The dipole moment μ_z of formaldehyde oxide from energy bounds alone

Formaldehyde oxide, H₂COO, has a symmetric H₂C–O unit in the yz plane, with z pointing from C to O, and O′ turned about z by τ from the +y side. It has C–H = 1.09 Å, C–O = 1.26 Å, O–O′ = 1.32 Å, ∠HCO = 117°, ∠COO′ = 120° and τ = 0°. Ĥ is the Coulomb Hamiltonian of 8 electrons (16 more are frozen) in 8 orbitals: 1a″² 9a′² 10a′² 2a″² of Hartree–Fock (RHF) in cc-pVDZ, and the span of their 4 most occupied MP2 natural virtuals. Its rounded integrals define a finite-basis problem, not the continuum one. Energies are in mEh, with totals counted from E(RHF) = −188.565 Eh. The Fock levels are 1a″ −670 (65% on O), 9a′ −577 (37% on O), 10a′ −408 (89% on O′), 2a″ −375 (76% on O′), 3a″ 168 (60% on C), 11a′ 621 (64% on O′), 12a′ 1140 and 4a″ 1258. Percentages are uncertified weights of orbitals on sets of like atoms and, below, of vectors in excitations i → a of the RHF determinant (only the largest are listed).

ψ is the lowest of 900 ¹A′ states (in Cs), and A is the dipole moment μ_z, Σqz over all charges q, about the centre of nuclear charge (in D). Operators are projected on these states. Enclose ⟨A⟩ in ψ from the concavity of the lowest energy of Ĥ + λA, using a sharp floor under the second level and these trial states, found anew at each λ in fixed orbitals: configuration interaction truncated by excitation rank. Bounds are rounded outwards. Widths are taken from the printed bounds; other table entries, intermediate steps and diagnostics use unrounded values.

As exceptions, the worked example's bounds on ⟨A⟩, its δ, each λ* and ratios quoted in the text come from the printed numbers. The Ritz bound U is rounded up, and Temple's L down.

Shell by shell, RHF gives 6.725 (frozen electrons) − 2×0.720 (1a″) + 2×1.031 (9a′) − 2×3.790 (10a′) − 2×2.344 (2a″) ≈ −4.92. A's spectrum lies between A₋ = −24.4 and A₊ = 10.8. With ψ as a trial state, the lowest ¹A′ level of Ĥ + λ(A + 4.9) obeys E₀(λ) ≤ E₀(0) + λ(⟨A⟩ + 4.9). So ⟨A⟩ is enclosed by a Ritz bound U ≥ E₀(0) and Temple's L = E − σ²/(β − E) ≤ E₀(±λ), where E and σ are a trial state's mean energy and spread. β is the second level (at λ = 0, 77% 2a″ → 3a″) rounded down, and is proved by an untimed Cholesky factorization after lifting the lowest state. λ is in mEh per D.

CISDT (289 functions) has U = −98.8. At λ = 50, L = −157.73 − 88.549²/(254 + 157.73) ≈ −176.8, so ⟨A⟩ ≥ −4.9 + (−176.8 + 98.8)/50 ≈ −6.5. At λ = −50, L = −249.08 − 113.18²/(−5 + 249.08) ≈ −301.6, so ⟨A⟩ ≤ −4.9 + (−98.8 + 301.6)/50 ≈ −0.8.
λ | E | σ | β | L | ⟨A⟩
−100 | −630.9 | 136 | −361 | −699.4 | ≤ 1.2
−50 | −249.1 | 113 | −5 | −301.6 | ≤ −0.8
−20 | −127.8 | 117 | 99 | −188.4 | ≤ −0.4
−10 | −108.8 | 118 | 130 | −166.7 | ≤ 1.9
0 | −98.9 | 115 | 159 | −150.6 | –
10 | −97.1 | 111 | 185 | −140.9 | ≥ −9.2
20 | −102.6 | 105 | 207 | −138.4 | ≥ −6.9
50 | −157.7 | 88.5 | 254 | −176.8 | ≥ −6.5
100 | −347.0 | 103 | 236 | −365.3 | ≥ −7.6

Summed over excited states, the uncertified curvature −E₀″(0) is χ = 2×2.53²/262 (77% 2a″ → 3a″) + 2×0.799²/476 (89% 10a′ → 11a′) + 2×2.32²/559 (50% 1a″ → 3a″) + 2×1.16²/612 (36% 2a″² → 3a″²) + … ≈ 0.0790. If the uncertainty δ = U − L(0) = 51.8 and χ stayed constant, ±λ would give a width of 2δ/λ + χλ, which is least, 5.7, at λ* = √(103.6/0.0790) ≈ 36. Of the actual 5.7, rounding aside, about 74% comes from curvature, 23% from the errors of L and the rest from the error of U. Upper bounds E cannot replace L: doing so at λ = ±0.2 would claim [−4.335, −4.319], and miss the true −4.301.

For each trial space, trying round λ in a range set by λ*, the excitation gap and A's spread, and with the width in units of 0.620, the distance from RHF's −4.921 to the uncertified true −4.301:
trial | dimension | ms each | δ | λ* | best λ tried | lower | upper | width
RHF | 1 | <0.1 | 1200 | 170 | 100, −20 | −23 | A₊ | 55
CISD | 81 | 0.5 | 67 | 41 | 50, −20 | −7.3 | 1.1 | 14
CISDT | 289 | 2 | 52 | 36 | ±50 | −6.5 | −0.8 | 9.2
CISDTQ | 611 | 13 | 1.7 | 6.6 | ±5 | −4.9 | −3.7 | 1.9
CISDTQ5 | 819 | 37 | 0.73 | 4.3 | ±5 | −4.64 | −3.94 | 1.1
CISDTQ56 | 891 | 55 | 0.0093 | 0.49 | ±0.5 | −4.340 | −4.262 | 0.13

From CISDT to CISDTQ56, δ shrinks 5600-fold and the width 73-fold. The RHF value, −4.9213, is first excluded by CISDTQ, and CISDTQ56 proves that correlation in this space raises ⟨A⟩ by 0.581 to 0.660 D. ⟨A⟩ is negative, as CISDT is the first to prove. Of the uncertified shift, 0.620, changes of occupation (chiefly 1a″ −0.048, 9a′ −0.017, 2a″ −0.080, 3a″ +0.115 and 11a′ +0.020) supply 0.364. The other 0.256 is off-diagonal, A_pq times the density matrix, with its largest terms from 2a″–3a″ (2×2.76×0.103 ≈ 0.57) and 1a″–2a″ (2×2.22×(−0.0291) ≈ −0.13).

Varying C–O, with new orbitals, CISDTQ56 gives:
C–O | RHF value | β − U | δ | λ | lower | upper
1.10 Å | −4.43 | 339 | 0.0040 | ±0.5 | −4.217 | −4.176
1.26 Å | −4.92 | 262 | 0.0093 | ±0.5 | −4.340 | −4.262
1.50 Å | −5.2 | 210 | 0.018 | ±0.5 | −3.92 | −3.78
1.70 Å | −5.41 | 179 | 0.031 | ±1 | −3.59 | −3.41

So ⟨A⟩ is lower at 1.26 Å than at any other value shown.